Building the Kantorovich potential of five electrons on 10 sites of a simple cubic lattice

A finite lattice model has five electrons, at most two per site. The sites are A (0,0,0), B (1,0,0), C (0,1,0), D (1,1,0), E (0,0,1), F (0,1,1), G (1,1,1), H (0,2,1), J (1,2,1), K (0,1,2). The softened Coulomb pair energy 200/√(r² + 2) is rounded to w = 115, 100, 89, 82, 76, 71 at squared distances r² = 1, 2, 3, 4, 5, 6. A pair on one site has w = 141. The mean occupations are ρ = A 0.4, B 0.2, C 0.8, D 0.6, E 0.4, F 1, G 0.8, H 0.4, J 0.2, K 0.2. A plan is a mixture of configurations (lists of occupied sites) with these means, and V is the least mean repulsion of any plan. No quantum state with these occupations has less.

The pair energies are
    A   B   C   D   E   F   G   H   J   K
A 141 115 115 100 115 100  89  76  71  76
B     141 100 115 100  89 100  71  76  71
C         141 115 100 115 100 100  89  82
D             141  89 100 115  89 100  76
E                 141 115 100  82  76 100
F                     141 115 115 100 115
G                         141 100 115 100
H                             141 115 100
J                                 141  89
K                                     141

Given any potential u on the sites, call a configuration's repulsion minus its sum of u its net energy. If c is the lowest of the 1452 net energies, averaging gives V ≥ c + Σ u_i ρ_i. Start from the Hartree potential Σ_j w_ij ρ_j, rounded: u = A 508, B 490, C 557, D 538, E 519, F 578, G 555, H 505, J 489, K 477. The lowest is ADFGH, with c = 999 − 508 − 538 − 578 − 555 − 505 = −1685, so V ≥ −1685 + 2694.4 = 1009.4.

If every lowest configuration has at most k electrons in a set S, but ρ(S) > k, raising u on S by δ gains δ(ρ(S) − k), until a fuller configuration ties. Each step scans many sets for an S with a large gain. It lists the configurations that are lowest, then one that ties with them soonest and its present net energy.
1. S = ABCK has ρ = 1.6 but gets 1 from ADFGH. BCFGH has 2 there, at 1005 − 490 − 557 − 578 − 555 − 505 = −1680, so δ = 5. Now u = (513, 495, 562, 538, 519, 578, 555, 505, 489, 482), c = −1690, V ≥ 1012.4.
2. S = CDEFJK has ρ = 3.2 but gets 2 from ADFGH, BCFGH. BCFFG has 3 there, at 1079 − 495 − 562 − 578 − 578 − 555 = −1689, so δ = 1. Now u = (513, 495, 563, 539, 520, 579, 555, 505, 490, 483), c = −1692, V ≥ 1013.6.
3. S = K has ρ = 0.2 but gets none from ADFGH, BCFFG, BCFFJ, BCFGH, CDEFG, CDEFJ, CDEGH. BCFGK has 1 there, at 987 − 495 − 563 − 579 − 555 − 483 = −1688, so δ = 4. Now u = (513, 495, 563, 539, 520, 579, 555, 505, 490, 487), c = −1692, V ≥ 1014.4.
4. S = ACEFHK has ρ = 3.2 but gets 3 from ADFGH, BCFFG, BCFFJ, BCFGH, BCFGK, CDEFG, CDEFJ, CDEGH. ACFGH has 4 there, at 1025 − 513 − 563 − 579 − 555 − 505 = −1690, so δ = 2. Now u = (515, 495, 565, 539, 522, 581, 555, 507, 490, 489), c = −1698, V ≥ 1014.8.

The lowest configurations can now be mixed into ρ, and such a plan attains the bound:
probability | configuration | repulsion | sum of u
0.2 | ACFGK | 115 + 100 + 89 + 76 + 115 + 100 + 82 + 115 + 115 + 100 = 1007 | 2705
0.2 | ADFGH | 100 + 100 + 89 + 76 + 100 + 115 + 89 + 115 + 115 + 100 = 999 | 2697
0.2 | BCFFG | 100 + 89 + 89 + 100 + 115 + 115 + 100 + 141 + 115 + 115 = 1079 | 2777
0.2 | CDEFJ | 115 + 100 + 115 + 89 + 89 + 100 + 100 + 115 + 76 + 100 = 999 | 2697
0.2 | CDEGH | 115 + 100 + 100 + 100 + 89 + 115 + 89 + 100 + 82 + 100 = 990 | 2688
Hence V = 0.2·1007 + 0.2·999 + 0.2·1079 + 0.2·999 + 0.2·990 = 1014.8, which is 332.54 below the mean field, ½Σ_ij w_ij ρ_i ρ_j = 1347.34. Relative to that 332.54, the gap was 1.6% initially, 0.72% after step 1, 0.36% after step 2 and 0.12% after step 3.

A state with this density exceeds V by its mean net energy above c. The next configurations are ACFGJ (1 above), ADFFG (2 above), CDFGK (2 above), ACDFK (3 above), ACDGK (3 above) and ADFFJ (4 above), which ties with two others. So any state with this density, quantum or classical, whose repulsion is at most 1014.9 has at least 90% of its probability on the ten lowest ones.